A one-dimensional cluster A₂BC with contact forces

The real line holds two bosons A of mass 9, one particle B of mass 2 and one particle C of mass 9. H = Σpᵢ²/2mᵢ + Σgᵢⱼδ(xᵢ − xⱼ) over six pairs (ħ = 1), where g(AA) = −4, g(AB) = −4, g(AC) = −1 and g(BC) = −3. Is A₂BC stable, and where is the bottom E of its spectrum?

Decimal bounds, including those on the margin of stability, are rounded outwards (lower ones down, upper ones up). Percentages come from the printed bounds.

A pair of reduced mass μ has the cusp exp(−κ|x|), with κ = −μg: κ(AA) = 4 × 9/2 = 18, κ(AB) = 4 × 18/11 = 72/11, κ(AC) = 1 × 9/2 = 9/2 and κ(BC) = 3 × 18/11 = 54/11. So A₂ is bound at −½ × 18 × 4 = −36, AB is bound at −½ × 72/11 × 4 = −144/11, AC is bound at −½ × 9/2 × 1 = −9/4 and BC is bound at −½ × 54/11 × 3 = −81/11.

Hall–Post: the internal kinetic energy is the sum of the pairs' relative ones with weights (mᵢ + mⱼ)/29, and each weight divides that pair's energy. That gives E ≥ −36/(18/29) − 2 × (144/11)/(11/29) − 2 × (9/4)/(18/29) − (81/11)/(11/29) = −74385/484 ≥ −153.6881.

Barta: E is at least the least Hψ/ψ of any positive ψ. The product ψ of the six cusps cancels every δ, and decays in each gap at the rate a = Σκ of the pairs spanning it. With vᵢ = −∂ᵢ ln ψ/mᵢ, the six orderings up to reflection have
ordering | a | v | Hψ/ψ = −Σ½mv² | probability
AABC | 639/22, 243/11, 153/11 | −71/22, 17/22, 45/11, 17/11 | −45369/968 − 2601/968 − 2025/121 − 2601/242 = −37287/484 | 0.2332
AACB | 639/22, 243/11, 18 | −71/22, 17/22, 5/11, 9 | −45369/968 − 2601/968 − 225/242 − 81 = −63639/484 | 0.1802
ABAC | 639/22, 747/22, 153/11 | −71/22, −27/11, 49/22, 17/11 | −45369/968 − 729/121 − 21609/968 − 2601/242 = −41607/484 | 0.1517
ABCA | 639/22, 747/22, 639/22 | −71/22, −27/11, 6/11, 71/22 | −45369/968 − 729/121 − 162/121 − 45369/968 = −48933/484 | 0.0727
ACAB | 639/22, 747/22, 18 | −71/22, −6/11, 39/22, 9 | −45369/968 − 162/121 − 13689/968 − 81 = −69381/484 | 0.1173
BAAC | 18, 747/22, 153/11 | −9, −39/22, 49/22, 17/11 | −81 − 13689/968 − 21609/968 − 2601/242 = −62055/484 | 0.2449
The least value, in ACAB, proves E ≥ −69381/484 ≥ −143.3492. The probabilities go as 1/Πa, and averaging with their unrounded values gives E ≤ −110.2608.

The v need not be a gradient. Squaring ∂ᵢ + mᵢvᵢ proves E ≥ −max Σ½mv² whenever the separation speeds of two neighbours, before and after their exchange, add up to at least −2g: 8 for AA, 8 for AB, 2 for AC and 6 for BC. The optimum rounds to this, with v reversed and negated in mirror images.
ordering | v | Σ½mv²
AABC | −3.79, 0.21, 3.98, 2.71 | 113.72575
AACB | −3.2, 0.8, 0.65, 7.92 | 113.58765
ABAC | −3.89, −1.95, 2.28, 2.04 | 114.01695
ABCA | −3.65, −2.06, 0.94, 3.18 | 113.67685
ACAB | −2.85, −0.54, 1.61, 8.02 | 113.8483
BAAC | −8.03, −1.97, 2.03, 1.72 | 113.8018
In BAAC, for instance, BA has 6.06 + 1.94 = 8 with ABAC, AA has 2 × 4 = 8 and AC has −0.31 + 2.31 = 2 with BACA. Hence E ≥ −114.01695.

For an upper bound, let the rate in a gap depend freely on the two groups that it separates: a = 30.5 for A–ABC, 16.4 for B–A₂C, 17.5 for C–A₂B, 25.2 for A₂–BC and 34.8 for AB–AC.
ordering | probability, rounded to sum to 1 | v | Σ½mv² | contacts Σga
AABC | 0.1878 | −61/18, 53/90, 3.85, 35/18 | 85.08 | −122 − 100.8 − 52.5 = −275.3
AACB | 0.2003 | −61/18, 53/90, 44/45, 8.2 | 124.8 | −122 − 25.2 − 49.2 = −196.4
ABAC | 0.1360 | −61/18, −2.15, 173/90, 35/18 | 89.94 | −122 − 139.2 − 17.5 = −278.7
ABCA | 0.0780 | −61/18, −2.15, 43/90, 61/18 | 109.0 | −122 − 104.4 − 30.5 = −256.9
ACAB | 0.1451 | −61/18, −43/90, 92/45, 8.2 | 138.8 | −30.5 − 34.8 − 65.6 = −130.9
BAAC | 0.2528 | −8.2, −92/45, 173/90, 35/18 | 119.7 | −65.6 − 139.2 − 17.5 = −222.3
The unrounded entries give E ≤ −112.0683, and sums of 3, 8 and 24 such functions, with identical particles told apart and then symmetrized, give −112.3476, −112.5207 and −112.5752 (0.98 s).

Against E ≤ −112.5752, relative gaps are 37% for Hall–Post, 27% for Barta and 1.1% for the unrounded v, whose bound is −113.7661 (10 ms). Uncertified, the optimum's multipliers (and the trial state) give probability 0.266 (0.256) to BAAC, 0.226 (0.207) to AACB and 0.147 (0.175) to AABC, the trial state's three likeliest orderings, while ⟨δ⟩ is 20.52 (20.64) for AA, 11.60 (11.33) for AB, 11.26 (11.68) for AC and 10.06 (9.49) for BC.

The same bound on the fragments gives thresholds of at least −80.2708 for C + A₂B, at least −45.2650 for B + A₂C, −477/11 for A₂ + BC, at least −31.1305 for A + ABC and −675/44 for AB + AC. So A₂BC is stable, by at least 32.3044, or about 29% of |E|.